Temple and Schur bounds for Mn₅ as a cubane with a dangling site

Sites 1, 2, 3 are Mn³⁺ (s = 2); sites 4, 5 are Mn²⁺ (s = 5/2). H = Σ J Sᵢ·Sⱼ over 7 bonds (model values, cm⁻¹):
J = −8 on 1–2, 1–3
J = −7 on 2–3
J = 4 on 1–4, 2–4, 3–4
J = 2 on 4–5
Bound E(S), the lowest energy of total spin S, and find the ground state's spin.

Bounds are rounded outwards (lower ones down, upper ones up), and the squared elements w and the terms of Schur's sum are rounded up. Errors and differences come from the printed numbers.

With S(…) summing spins, H is H₀ = −7 S₂·S₃ − 8 S₁·S(2,3) + 4 S(1,2,3,5)·S₄ plus V = −2 S₄·S₅. If S(2,3), S(1,2,3) and S(1,2,3,5) have spins a, b and c, H₀ has Kambe's levels ε = 0.5 a(a+1) − 4 b(b+1) − 2 c(c+1) + 2 S(S+1) + 48.5. Also −2 S₄·S₅ ≥ −2×(5/2)×(5/2) = −12.5.

By Weyl, a sector's nth level is at least its nth ε − 12.5; ρ is this bound for n = 2. Its first Kambe state has ⟨H⟩ = η ≥ E, where each bond of V adds J × projection factors × the dot product of the groups it joins. V's squared elements w to other states follow from 6j symbols, and only nonzero ones are listed. Temple gives E ≥ η − Σw/(ρ − η) if η < ρ. The Schur complement gives E ≥ L if L < ρ and Σ w/(ε − 12.5 − L) ≤ η − L.

S = 6, 53 multiplets: (a, b, c) = (4, 6, 17/2) at ε = −187, (4, 6, 15/2) at −153, (4, 6, 13/2) at −123, (3, 5, 15/2) at −109, …
  η = −187 − 2×(5/17)×(−95/4) = −5883/34, between −173.02942 and −173.02941, and ρ = −165.5.
  To (4, 6, 15/2) at −153: w = 2²×2025/578 < 14.014
  Temple: E ≥ −173.02942 − 14.014/7.52941 ≥ −174.891.
  Schur: L = −174.574 works, as 14.014/9.074 ≤ 1.54442 ≤ 1.54458.

S = 5, 70 multiplets: (a, b, c) = (4, 6, 15/2) at ε = −177, (4, 6, 13/2) at −147, (3, 5, 15/2) at −133, (4, 5, 15/2) at −129, …
  η = −177 − 2×(61/255)×(−85/4) = −1001/6, between −166.8334 and −166.8333, and ρ = −159.5.
  To (4, 6, 13/2) at −147: w = 2²×374/63 < 23.75
  Temple: E ≥ −166.8334 − 23.75/7.3333 ≥ −170.073.
  Schur: L = −169.266 works, as 23.75/9.766 ≤ 2.432 ≤ 2.4326.

S = 4, 82 multiplets: (a, b, c) = (4, 6, 13/2) at ε = −167, (4, 6, 11/2) at −141, (3, 5, 13/2) at −123, (4, 6, 9/2) at −119, …
  η = −167 − 2×(31/195)×(−75/4) = −4187/26, between −161.03847 and −161.03846, and ρ = −153.5.
  To (4, 6, 11/2) at −141: w = 2²×1200/169 < 28.403
  Temple: E ≥ −161.03847 − 28.403/7.53846 ≥ −164.807.
  Schur: L = −163.797 works, as 28.403/10.297 ≤ 2.75838 ≤ 2.75853.

S = 3, 85 multiplets: (a, b, c) = (4, 6, 11/2) at ε = −157, (4, 6, 9/2) at −135, (4, 6, 7/2) at −117, (3, 5, 11/2) at −113, …
  η = −157 − 2×(5/143)×(−65/4) = −3429/22, between −155.86364 and −155.86363, and ρ = −147.5.
  To (4, 6, 9/2) at −135: w = 2²×810/121 < 26.777
  Temple: E ≥ −155.86364 − 26.777/8.36363 ≥ −159.066.
  Schur: L = −158.335 works, as 26.777/10.835 ≤ 2.47135 ≤ 2.47136.

Diagonalization certifies −173.54861 ≤ E(6) ≤ −173.54860. Errors from that upper end, relative to η − E ≈ −173.02941 + 173.5486 = 0.51919, with Schur and Ritz keeping the lowest Kambe states exactly:
  Weyl: ≥ −199.5 (4998%)
  Temple: ≥ −174.891 (259%)
  1 state: ≥ −174.574 (197%), ≤ −173.02941 (100%)
  2 states: ≥ −173.5546 (1.2%), ≤ −173.532 (3.2%)
  3 states: ≥ −173.54867 (0.013%), ≤ −173.54831 (0.056%)

For other spins Weyl gives E(7) ≥ −171.5 from (4, 6, 17/2), E(2) ≥ −159.5 from (4, 6, 9/2), E(1) ≥ −149.5 from (4, 6, 7/2), and no less for the rest. So S = 6 is lowest, by between −171.5 + 173.5486 = 2.0486 and −166.8333 + 173.54861 = 6.71531 cm⁻¹.